Stability against breakup of charges (+3, +2, −2, −3) of masses (10, 10, 10, 1) in a plane

Four point charges move in a continuous plane, with H = Σ pᵢ²/2mᵢ + Σᵢ<ⱼ qᵢqⱼ/rᵢⱼ and ħ = 1. Particles 1 to 4 have charges +3, +2, −2, −3 and masses 10, 10, 10, 1. E is the bottom of the spectrum, at zero total momentum. Labels such as 13 name groups of particles. Is there a bound state, and by how much?

All bounds are rounded outwards (lower ones down, upper ones up), with T and the required −V rounded up. Percentages come from the printed numbers and, except the first trial function's, are rounded down.

By the HVZ theorem the continuum starts at the lowest breakup into two fragments. A trial energy proves binding only against lower bounds on those. A fragment with no attraction counts as 0, and a pair with attraction −g/r and ν = 1/mᵢ + 1/mⱼ has −2g²/ν. Triples are bounded below by a verified local energy (Barta) or by their pairs. Upper bounds come from Gaussians or from their own breakups. Rounded outwards:
13: g = 6, ν = 0.2, energy −360
14: g = 9, ν = 1.1, energy [−147.28, −147.27]
23: g = 4, ν = 0.2, energy −160
24: g = 6, ν = 1.1, energy [−65.46, −65.45]
123: [−360.51, −360.00], not shown to be below its pair 13
124: [−154.25, −152.89], at least 3.8% below its pair 14
134: [−382.10, −380.50], at least 5.6% below its pair 13
234: [−160.34, −160.00], not shown to be below its pair 23

The breakups are:
fragments | their charges | energy
13 + 24 | +1, −1 | [−425.46, −425.45]
134 + 2 | −2, +2 | [−382.10, −380.50]
123 + 4 | +3, −3 | [−360.51, −360.00]
14 + 23 | 0, 0 | [−307.28, −307.27]
234 + 1 | −3, +3 | [−160.34, −160.00]
124 + 3 | +2, −2 | [−154.25, −152.89]
12 + 34 | +5, −5 | 0
The lowest is 13 + 24. If the lowest breakup has oppositely charged fragments, their 1/r tail binds them. So it's enough to get below the breakups whose fragments aren't oppositely charged, which lie at or above −307.28 (14 + 23). The fragments 13 + 24 already do, so the system is bound whatever a trial function gives.

A first trial function is exp(−Σ aᵢⱼrᵢⱼ²), with a₁₃ = 1400, a₁₄ = 4.1, a₂₃ = 8.9, a₂₄ = 46 and the rest zero. Its kinetic energy is Σaν ≈ (1400 × 0.2 + 4.1 × 1.1 + 8.9 × 0.2 + 46 × 1.1) ≈ 337. Each ⟨1/r⟩ is √(2π/Ω), where Ω is the pair's resistance in a network of conductances aᵢⱼ: Ω₁₂ = 0.07931, Ω₁₃ = 7.129×10⁻⁴, Ω₁₄ = 0.08682, Ω₂₃ = 0.07902, Ω₂₄ = 0.02049, Ω₃₄ = 0.08662. The potential energy is 6 × 8.901 − 6 × 93.88 − 9 × 8.507 − 4 × 8.917 − 6 × 17.51 + 6 × 8.517 ≈ −676. The total, about −339, is 20% short of −425.46.

Sums of such Gaussians, with every aᵢⱼ locally optimized as a random search adds terms, under a growing cap on their widths, give in ball arithmetic the upper bounds U. Margins are relative, and rounded down.
Gaussians | U | margin below −425.46 | seconds
1 | −339 | −20.4% | 0.02
3 | −411 | −3.40% | 0.06
8 | −430 | 1.06% | 0.2
20 | −438.34 | 3.02% | 0.9
60 | −441.07 | 3.66% | 2.9
200 | −441.37 | 3.73% | 14

U first passes −425.46 with eight Gaussians. The system is bound, by at least 15.9. A separate splitting of H into triples gives E ≥ −488.2, so the binding energy is at most 62.8.

In the last trial state (⟨1/r⟩ is rounded so as to raise the energy, and ⟨r⟩ is uncertified):
pairs | qᵢqⱼ | ⟨1/r⟩ | ⟨r⟩ | ⟨r⟩ of the pair alone
12 | +6 | 15.745 | 0.0967 | –
13 | −6 | 115.90 | 0.0177 | 0.0167
14 | −9 | 18.488 | 0.105 | 0.0611
23 | −4 | 19.349 | 0.0955 | 0.0250
24 | −6 | 23.039 | 0.0838 | 0.0917
34 | +6 | 16.711 | 0.106 | –
Its potential energy is thus V ≤ −882.68, and its kinetic energy is found to be T ≤ 1735.5/m₁ + 119.04/m₂ + 1731.0/m₃ + 82.833/m₄. For other masses the same state, best dilated, gives E ≤ −V²/(4T). That proves binding if it's below each breakup whose fragments don't have opposite charges, since a 1/r tail binds any that do. For example:
change | T | E ≤ | those breakups ≥ | verdict
m₁ × 0.8 | 484.78 | −401.7 | −304.0 (14 + 23) | bound
m₁ × 1.25 | 406.68 | −478.9 | −310.0 (14 + 23) | bound
m₂ × 0.8 | 444.37 | −438.3 | −289.5 (14 + 23) | bound
m₂ × 1.25 | 439.01 | −443.6 | −325.1 (14 + 23) | bound
m₃ × 0.8 | 484.67 | −401.8 | −289.5 (14 + 23) | bound
m₃ × 1.25 | 406.77 | −478.8 | −325.1 (14 + 23) | bound
m₄ × 0.8 | 462.10 | −421.5 | −280.0 (14 + 23) | bound
m₄ × 1.25 | 424.83 | −458.4 | −340.0 (14 + 23) | bound
At the original masses it's enough that −V ≥ 866.71 > √(4 × 441.39 × 425.46). The repulsions add up to at most 194.8 and can only raise thresholds, so they could all be 8.1% stronger.